How much frustration a ferromagnet on the Union Jack lattice with centred triangles survives, J = (J₁, −1, −0.5, −0.5)

Spins 1/2 sit on the infinite Union Jack lattice with centred triangles. Its 2D cell has six sites (A, B, C1 to C4), and A(1,0) is A shifted by (1,0) cells. Each cell's 18 bonds form four symmetry classes:
class 1, J₁ > 0: A–A(1,0), A–A(0,1) (making a connected net)
class 2, J₂ = −1: A–B, A–B(1,0), A–B(0,−1), A–B(1,−1) (making a connected net)
class 3, J₃ = −0.5: A–C1, A–C1(1,0), A–C2, A–C2(1,0), A–C3, A–C3(0,−1), A–C4, A–C4(0,−1) (spokes, making a connected net)
class 4, J₄ = −0.5: B–C1(0,1), B–C2, B–C3, B–C4(−1,0) (spokes, making four-arm stars)
H = Σ J Sᵢ·Sⱼ counts each bond once, with ħ = 1. Bound J₁*, the largest J₁ at which the fully polarized state is a ground state.

Bounds are rounded outwards (lower ones down, upper ones up), and a tiny safety margin can shift even round values. Gaps come from the printed bounds.

Let p₁, p₂, p₃, p₄ average the singlet projector Π = 1/4 − S·S by class. A cell's energy exceeds the polarized state's by −2J₁p₁ + 4p₂ + 4p₃ + 2p₄. Three spins obey aΠ₁₂ + bΠ₂₃ ≥ Π₁₃/(1/a + 1/b) for a, b > 0, like conductances in series. The path A–C2(1,0)–A(1,0) spans a class-1 bond. Sharing each ferromagnetic coupling among that path's symmetry copies gives 1 to each of its two class-3 bonds. So J₁* ≥ 1/(2 × 1) = 1/2.

To test a magnon, tilt the spins by small angles proportional to u = 1, 0, 0, 0, 0, 0 on A, B, C1, C2, C3, C4, changing sign with each step along the first or second axis. A bond's Π is then proportional to (Δu)², and by class Σ(Δu)² is 2 × 2² = 8, 4 × 1² = 4, 8 × 1² = 8 and 0. So J₁* ≤ (4 + 0.5 × 8)/8 = 1.

A search for compact bound states of two, three or four magnons found none that beats one magnon.

Spread the coefficients of −2J₁p₁ + 4p₂ + 4p₃ + 2p₄ over a cluster to make an operator W, perhaps with added terms whose weights cancel over equivalent places. If W ≥ 0, then summing its symmetry copies shows that no state lies below the polarized one, so J₁* ≥ J₁. Here is one of 12 clusters tried with tuned weights, the best trade-off of bound and simplicity in its size range:
I, a class-1 bond with four of its 26 neighbours: A, A(1,0), C1(1,0), C2(1,0), B(1,0), B(1,−1)
The table has the best J₁ at which a search by Newton's method certified each, to 0.001, with the number of free weights in brackets.
cluster | sites | equal weights | tuned weights | added pair terms | added four-site terms | gap relative to 1.000 | seconds
I | 6 | 0.999 | none free | none free | none free | 0.10% | <0.1

At J₁ = 0.99, number the sites of I from 1 to 6 and share out these weights evenly:
Π, class 1, total −1.98: −1.98 over 1–2
Π, class 2, total 4: 4 over 1–5, 1–6, 2–5, 2–6
Π, class 3, total 4: 4 over 1–3, 1–4, 2–3, 2–4
Π, class 4, total 2: 2 over 3–6, 4–5
Interval Cholesky factorization proves W ≥ 0.019 outside the polarized multiplet, where it vanishes, so J₁* ≥ 0.99. The table's 0.999 comes from a separate certificate at that J₁, with equal weights.

The best lower bound is the table's entry for I with equal weights, whose certificate isn't printed. So 0.999 ≤ J₁* ≤ 1.000. The two sides are only 0.001 apart.